The 4dδ level of OB¹²⁺ at R = 4 bohr

An electron in ℝ³ has H = −½Δ − 8/r_A − 5/r_B in atomic units, with A and B fixed 4 apart. In ξ = (r_A+r_B)/4 and η = (r_B−r_A)/4, 4dδ has axial angular momentum m = 2, one node in ξ and no node in η. We enclose the 4dδ eigenvalue E.

Bounds are rounded outwards (lower ones down, upper ones up). Gaps and percentages come from the printed numbers, unless stated otherwise.

At R = 0 the level is the 4d state of charge 13, at −169/32. At large R, 4dδ becomes A's n = 4 parabolic state with n₁ = 1, n₂ = 0, at −2.

With E = −(1/8)p², 2r_Ar_B(H−E) splits into
X = −∂(ξ²−1)∂ + 4/(ξ²−1) + p²(ξ²−1) − 52ξ on ξ > 1 and Y = −∂(1−η²)∂ + 4/(1−η²) + p²(1−η²) − 12η on |η| < 1.
Let α be X's second eigenvalue, and β Y's lowest. Both grow with p, and they cancel at the p of 4dδ. So any p and λ with α ≥ λ ≥ −β prove E ≥ −(1/8)p², and the reverse inequalities prove the reverse.

For a lower bound take p = 4.95 and λ = −18, and put ν = 52/2p = 520/99 and x = 9.9(ξ−1). Expand in Laguerre functions, f = x e^(−x/2) Σ cₖLₖ⁽²⁾(x), whose squared norms go as the binomials C(k+2,2). X is the diagonal 19.8(k+3/2) − ν(ν−1) − 52, plus D†D with D = x d/dx + x/2 − 421/99, minus 19.8/(x+19.8). D†D is a sum of squares that link neighbouring k. The last term is −1 plus more squares, since f²x/(x+19.8) is the minimum of (f−d)² + xd²/19.8 over a second series d with coefficients dₖ. Dropping the squares that reach k ≥ 3 can only lower X + 18. It leaves a diagonal tail ≥ 31.7 and this form, exact in the proof and rounded here:
−27.64c₀² − 23.51c₁² + 71.78c₂² + (3.253c₀ + 3c₁)² + 3(2.253c₁ + 4c₂)² + (c₀ − d₀)² + 3(c₁ − d₁)² + 6(c₂ − d₂)² + 0.1515(d₀ − d₁)² + 0.6061(d₁ − d₂)².
Gaussian elimination, here and below on the exact form, gives the pivots 1.15 (d₀), −16.9 (c₀), 3.74 (d₁), 6.81 (c₁), 6.47 (d₂), 15.9 (c₂). Each negative one counts an eigenvalue under λ, and with one negative pivot, α ≥ −18.

On series Σ (2l+1)uₗPₗ⁽²⁾(η) of associated Legendre functions, Y − 18 has the form Σ C(l+2,4)[(2l+1)(l²+l−30)uₗ² + 12(l+3)(uₗ−uₗ₊₁)² + 24.5025(l+3)(l+4)(uₗ−uₗ₊₂)²/(2l+3)]. Dropping the squares that reach l ≥ 8 leaves a tail ≥ 42 and this symmetric 6×6 band matrix:
l | diagonal | to l+1 | to l+2 | pivot
2 | 45.01 | −60 | −105.0 | 45.0
3 | 361.7 | −360 | −571.7 | 282
4 | 2246 | −1260 | −1871 | 1114
5 | 9941 | −3360 | −4750 | 4136
6 | 23711 | −7560 | – | 8102
7 | 61450 | – | – | 25160
With no negative pivot, β ≥ 18 and E ≥ −(1/8)(4.95)² ≥ −3.063.

For an upper bound keep every square, but set the coefficients with k ≥ 3 or l ≥ 8 to zero, which can only raise α and β. At p = 4.9, λ = −18.3 and ν = 260/49, X + 18.3 gives
−28.15c₀² − 25.65c₁² + 66.31c₂² + (3.306c₀ + 3c₁)² + 3(2.306c₁ + 4c₂)² + 6(1.306c₂)² + (c₀ − d₀)² + 3(c₁ − d₁)² + 6(c₂ − d₂)² + 0.1531(d₀ − d₁)² + 0.6122(d₁ − d₂)² + 1.531d₂²,
with pivots 1.15 (d₀), −17.1 (c₀), 3.75 (d₁), 5.54 (c₁), 8.00 (d₂), −9.25 (c₂), so α < −18.3. Y − 18.3 gives Σ C(l+2,4)[(2l+1)(l²+l−30.3)uₗ² + 12(l+3)(uₗ−uₗ₊₁)² + 24.01(l+3)(l+4)(uₗ−uₗ₊₂)²/(2l+3)], which is about −74053 at (u₂, u₃, u₄, u₅, u₆, u₇) = (200, 87, 33, 11, 3, 1). So β < 18.3 and E < −3.001.

Keeping N Laguerre and L Legendre terms, and tuning p, gives these bounds on E. The spreads are the distances between the two bounds on α, and on β, at the true p.
N | L | α spread | β spread | lower | upper | gap/(−E) | time
0 | 0 | – | – | −6.01 | none | – | 5 ms
3 | 2 | 0.1 | 24 | −4.90 | −2.78 | 70% | 7 ms
3 | 4 | 0.1 | 7 | −3.58 | −2.98 | 20% | 7 ms
3 | 6 | 0.1 | 0.3 | −3.040 | −3.014 | 0.86% | 8 ms
4 | 8 | 8×10⁻⁵ | 0.003 | −3.01827 | −3.01811 | 0.0053% | 9 ms
4 | 10 | 8×10⁻⁵ | 1×10⁻⁵ | −3.0181273 | −3.0181219 | 0.00018% | 8 ms
5 | 12 | 2×10⁻⁷ | 2×10⁻⁸ | −3.018123357 | −3.018123345 | 4.0×10⁻⁷% | 7 ms
The first row, with no squares, solves 10p + 26/p − 676/p² = 59. With long cuts but one whole group of squares omitted, the bound is −4.42 without p²(1−η²) (46% too low), −3.45 without D†D (14% too low), −3.33 without 12(1−η) (10% too low) and −3.030 without the differences of the dₖ (0.39% too low).

Uncertified, the eigenfunctions of X and Y for 4dδ have ⟨ξ⟩ = 1.564, ⟨ξ²⟩ = 2.618, ⟨η⟩ = 0.661 and ⟨η²⟩ = 0.477. So ⟨1/r_A⟩ = (1/2)(1.564 + 0.661)/(2.618 − 0.477) = 0.520, ⟨1/r_B⟩ = (1/2)(1.564 − 0.661)/(2.618 − 0.477) = 0.211. Their unrounded values give ⟨−½Δ⟩ = 2.19 and, by the virial theorem, dE/dR = 0.21.

Going through the united atom's n = 4 shell, cuts that reach a gap of 0.01% before rounding give:
level | ξ, η nodes | p | N | L | E
4sσ | 3, 0 | 4.7 | 6 | 9 | [−2.8116, −2.8115]
4pσ | 2, 1 | 4.9 | 5 | 10 | [−3.0246, −3.0243]
4pπ | 2, 0 | 4.8 | 5 | 8 | [−2.9014, −2.9010]
4dσ | 1, 2 | 6.2 | 4 | 11 | [−4.7825, −4.7821]
4dπ | 1, 1 | 5.1 | 4 | 10 | [−3.2175, −3.2173]
4dδ | 1, 0 | 4.9 | 4 | 8 | [−3.0183, −3.0181]
4fσ | 0, 3 | 6.7 | 3 | 12 | [−5.6212, −5.6210]
4fπ | 0, 2 | 6.3 | 3 | 11 | [−4.9785, −4.9782]
4fδ | 0, 1 | 5.3 | 3 | 9 | [−3.5141, −3.5138]
4fφ | 0, 0 | 5.0 | 3 | 8 | [−3.1719, −3.1717]
This proves 4fσ < 4fπ < 4dσ < 4fδ < 4dπ < 4fφ < 4pσ < 4dδ < 4pπ < 4sσ.